Two-electron density-matrix bounds for doublet CrP, (9e, 9o)

The bond length is set to 2.03 Å. H is the Coulomb Hamiltonian of 9 electrons in the 9 natural orbitals of a ²A₂ CASSCF/cc-pVDZ solution, with 15 inner orbitals (9 a₁, 3 b₁, 3 b₂) kept full. This finite model is defined by its integrals in double precision, and its lower bounds say nothing about the continuum.

Orbitals (C2v labels; main atomic weights):
1 (a₁): σ; P 3p 64%, Cr 3d 34%
2 (b₁), 3 (b₂): π; P 3p 57%, Cr 3d 42%
4 (a₁): Cr 4sσ
5 (a₁), 6 (a₂): Cr 3dδ
7 (b₁), 8 (b₂): π*; Cr 3d 57%, P 3p 41%
9 (a₁): σ*; Cr 3d 59%, P 3p 34%

The determinant Φ with occupations |222120000⟩ and unpaired spins up lies at −1383.7151 hartree. E is H's lowest doublet eigenvalue, in millihartree (mEh) from there, and −E will be called the correlation energy. How closely does each positivity condition bound E, and what does it forbid?

Energy bounds are rounded outwards (lower ones down, upper ones up). The gaps and percentages that follow come from the printed numbers.

⟨H⟩ is linear in the one- and two-electron density matrices (the moments), so its minimum under conditions that every state obeys is a lower bound, here certified in interval arithmetic. The minimizing moments are called the optimum. With annihilators a, occupations n = a†a and their total N, ⟨B†B⟩ ≥ 0 for any linear combination B of monomials aa (D), a†a† (Q) or a†a (G). For aaa (T1) or a†aa (T2), the three-electron terms cancel in ⟨B†B + BB†⟩ ≥ 0. With S_z = S = 1/2, the sum rules are ⟨X(N↑ − 5)⟩ = ⟨X(N↓ − 4)⟩ = ⟨XS₊⟩ = 0 for X = 1 or a†a. They fix 10 ↑↑, 20 ↑↓ and 6 ↓↓ electron pairs, and 6, 20 and 10 hole pairs. The 1,279 distinct moments fill blocks of these sizes.
operators | A₁ | A₂ | B₁ | B₂
D, Q, ΔS_z = 0 | 25 | 16 | 20 | 20
D, Q, ΔS_z = ±1 | 8 | 8 | 10 | 10
G, ΔS_z = 0 | 50 | 32 | 40 | 40
G, ΔS_z = ±1 | 25 | 16 | 20 | 20
T1, ΔS_z = ±1/2 | 80 | 80 | 82 | 82
T1, ΔS_z = ±3/2 | 16 | 24 | 22 | 22
T2, ΔS_z = ±1/2 | 276 | 249 | 264 | 264
T2, ΔS_z = ±3/2 | 80 | 80 | 82 | 82

Full CI (2,196 ²A₂ functions) gives a state Ψ with the leading weights |222111000⟩ 0.582, |212111100⟩ 0.068, |221111010⟩ 0.068, |202111200⟩ 0.038, |220111020⟩ 0.038, |211111110⟩ 0.035 and occupations 1.817, 1.710, 1.710, 1.001, 0.999, 0.999, 0.290, 0.290, 0.184. By symmetry Φ has no weight in it, so the correlation energy here includes a change of configuration. Another doublet lies only about 48 mEh higher, so an optimum may resemble a mixture of states more than Ψ. Ψ proves E ≤ −321.94 and is numerically exact, so a lower bound's gap to that is its own slack.

In the ladder, Pauli caps each spin orbital at one electron. An eigenvalue is the least value of a condition's mean square over B with coefficients of norm 1, and the last column has those below −10⁻⁵ of the next two conditions, at each optimum.
conditions | E ≥ | gap | gap over −E | seconds | eigenvalues
D | −4800 | 4478.06 | 1391% | 2.6 | Q −1.9, G −7.6
D+Pauli | −4787 | 4465.06 | 1387% | 1.1 | Q −1.0, G −5.5
DQ | −2818 | 2496.06 | 775% | 1.8 | G −2.7, T1 −0.50
DG | −371.7 | 49.76 | 15% | 2.5 | Q −0.076, T1 −0.087
DQG | −364.9 | 42.96 | 13% | 4.3 | T1 −0.051, T2 −0.081
DQG+T1 | −353.5 | 31.56 | 9.8% | 4.4 | T2 −0.036
DQG+T2 | −332.63 | 10.69 | 3.3% | 26 | T1 −0.00024
DQG+T1+T2 | −332.63 | 10.69 | 3.3% | 29 | –

The D+Pauli optimum violates Q, for example on orbitals 2, 3 [π]. For B = a†₂↑a†₃↑, B†B = (1−n₂↑)(1−n₃↑) = 1 − n₂↑ − n₃↑ + n₂↑n₃↑ has the mean 0.027 in Ψ, but −0.541 in that optimum. In all, Q closes 44% of the D+Pauli gap. Imposing this inequality alone gains next to nothing. All of Q on these 2 orbitals gives E ≥ −4768, or 1.0% of the gain from Q.

The DQ optimum violates G, for example on orbitals 4 [Cr 4sσ] and 9 [σ*]. For B = a†₄↑a₉↓, B†B = (1−n₄↑)n₉↓ = n₉↓ − n₄↑n₉↓ has the mean 0.048 in Ψ, but −0.519 in that optimum. In all, G closes 98% of the DQ gap. Imposing this inequality alone gains next to nothing. All of G on these 2 orbitals gives E ≥ −2815, or 0.1% of the gain from G.

The DG optimum violates Q, for example on orbitals 2, 3 [π] and 5, 6 [Cr 3dδ]. Take B₁ = a†₂↑a†₃↑ and B₂ = a†₅↑a†₆↑.
rounded mean of | Ψ | DG
B₁†B₁ = (1−n₂↑)(1−n₃↑) = 1 − n₂↑ − n₃↑ + n₂↑n₃↑ | 0.027 | 0.020
B₂†B₂ = (1−n₅↑)(1−n₆↑) = 1 − n₅↑ − n₆↑ + n₅↑n₆↑ | 0.036 | 0.014
B₁†B₂ = a₃↑a₂↑a†₅↑a†₆↑ = a†₅↑a†₆↑a₃↑a₂↑ | 0.001 | −0.038
In the last column the cross term's size exceeds the Cauchy–Schwarz limit √(0.020×0.014) = 0.017. For B = B₁ + B₂, ⟨B†B⟩ = 0.020 + 0.014 − 2×0.038 = −0.042, against 0.065 in Ψ. In all, Q closes 14% of the DG gap. Imposing this 2×2 block alone gains next to nothing. All of Q on these 4 orbitals gains next to nothing.

The DQG optimum violates T1, for example on orbitals 4 [Cr 4sσ], 5, 6 [Cr 3dδ] and 7, 8 [π*]. Take B₁ = a₈↑a₇↑a₄↑ and B₂ = a₆↑a₅↑a₄↑ (braces are anticommutators).
rounded mean of | Ψ | DQG
{B₁†, B₁} = n₄↑n₇↑n₈↑ + (1−n₄↑)(1−n₇↑)(1−n₈↑) = 1 − n₄↑ − n₇↑ − n₈↑ + n₄↑n₇↑ + n₄↑n₈↑ + n₇↑n₈↑ | 0.458 | 0.515
{B₂†, B₂} = n₄↑n₅↑n₆↑ + (1−n₄↑)(1−n₅↑)(1−n₆↑) | 0.035 | −0.005
{B₁†, B₂} = [n₄↑ + (1−n₄↑)]a†₇↑a†₈↑a₆↑a₅↑ = a†₇↑a†₈↑a₆↑a₅↑ | 0.012 | 0.123
The last column's −0.005 for B₂ is already impossible, and the cross term makes it worse. For B = B₁ − 3B₂, ⟨B†B + BB†⟩ = 0.515 − 9×0.005 − 6×0.123 = −0.268, against 0.701 in Ψ. In all, T1 closes 27% of the DQG gap. Imposing this 2×2 block alone gives E ≥ −364.7, or 1.8% of the gain from T1. All of T1 on these 5 orbitals gives E ≥ −364.3, or 5.3% of that gain.

The DQG optimum violates T2, for example on orbitals 4 [Cr 4sσ], 5, 6 [Cr 3dδ] and 7, 8 [π*]. Take B₁ = a†₄↓a₈↑a₇↑ and B₂ = a†₄↓a₆↑a₅↑.
rounded mean of | Ψ | DQG
{B₁†, B₁} = (1−n₄↓)n₇↑n₈↑ + n₄↓(1−n₇↑)(1−n₈↑) = n₄↓ − n₄↓n₇↑ − n₄↓n₈↑ + n₇↑n₈↑ | 0.458 | 0.487
{B₂†, B₂} = (1−n₄↓)n₅↑n₆↑ + n₄↓(1−n₅↑)(1−n₆↑) | 0.034 | −0.011
{B₁†, B₂} = [(1−n₄↓) + n₄↓]a†₇↑a†₈↑a₆↑a₅↑ = a†₇↑a†₈↑a₆↑a₅↑ | 0.012 | 0.123
The last column's −0.011 for B₂ is already impossible, and the cross term makes it worse. For B = B₁ − 3B₂, ⟨B†B + BB†⟩ = 0.487 − 9×0.011 − 6×0.123 = −0.350, against 0.692 in Ψ. In all, T2 closes 75% of the DQG gap. Imposing this 2×2 block alone gives E ≥ −364.7, or 0.6% of the gain from T2. All of T2 on these 5 orbitals gives E ≥ −364.6, or 0.9% of that gain.

T2 closes 66% of the DQG+T1 gap. Its eigenvalue −0.036 at that optimum belongs to B = 0.38 a†₂↑a₉↑a₂↓ + 0.38 a†₃↑a₉↑a₃↓ − 0.31 a†₇↑a₉↑a₇↓ − 0.31 a†₈↑a₉↑a₈↓ + 0.26 a†₁↑a₉↑a₁↓ + …

The optima's moments, here and above, are uncertified. In this selection, n with no arrow counts both spins, and S is an orbital's spin.
rounded mean of | Ψ | DQG+T1+T2 | DQG+T1 | DQG | DQ
n₁ | 1.817 | 1.779 | 1.771 | 1.774 | 1.013
n₂, n₃ | 1.710 | 1.692 | 1.683 | 1.690 | 1.009
n₄ | 1.001 | 1.002 | 1.029 | 1.013 | 1.001
n₅, n₆ | 0.999 | 0.995 | 0.967 | 0.960 | 1.000
n₇, n₈ | 0.290 | 0.309 | 0.327 | 0.331 | 0.991
n₉ | 0.184 | 0.225 | 0.246 | 0.251 | 0.986
a†₇↑a†₇↓a₂↓a₂↑ | −0.202 | −0.206 | −0.237 | −0.248 | −0.143
a†₉↑a†₉↓a₁↓a₁↑ | −0.142 | −0.158 | −0.185 | −0.200 | 0.003
a†₉↑a†₉↓a₂↓a₂↑ | −0.017 | −0.017 | −0.023 | −0.038 | −0.009
S₄·S₅ | −0.448 | −0.423 | −0.399 | −0.425 | 0.003
S₅·S₆ | 0.249 | 0.247 | 0.228 | 0.221 | 0.050

So −332.63 ≤ E ≤ −321.94.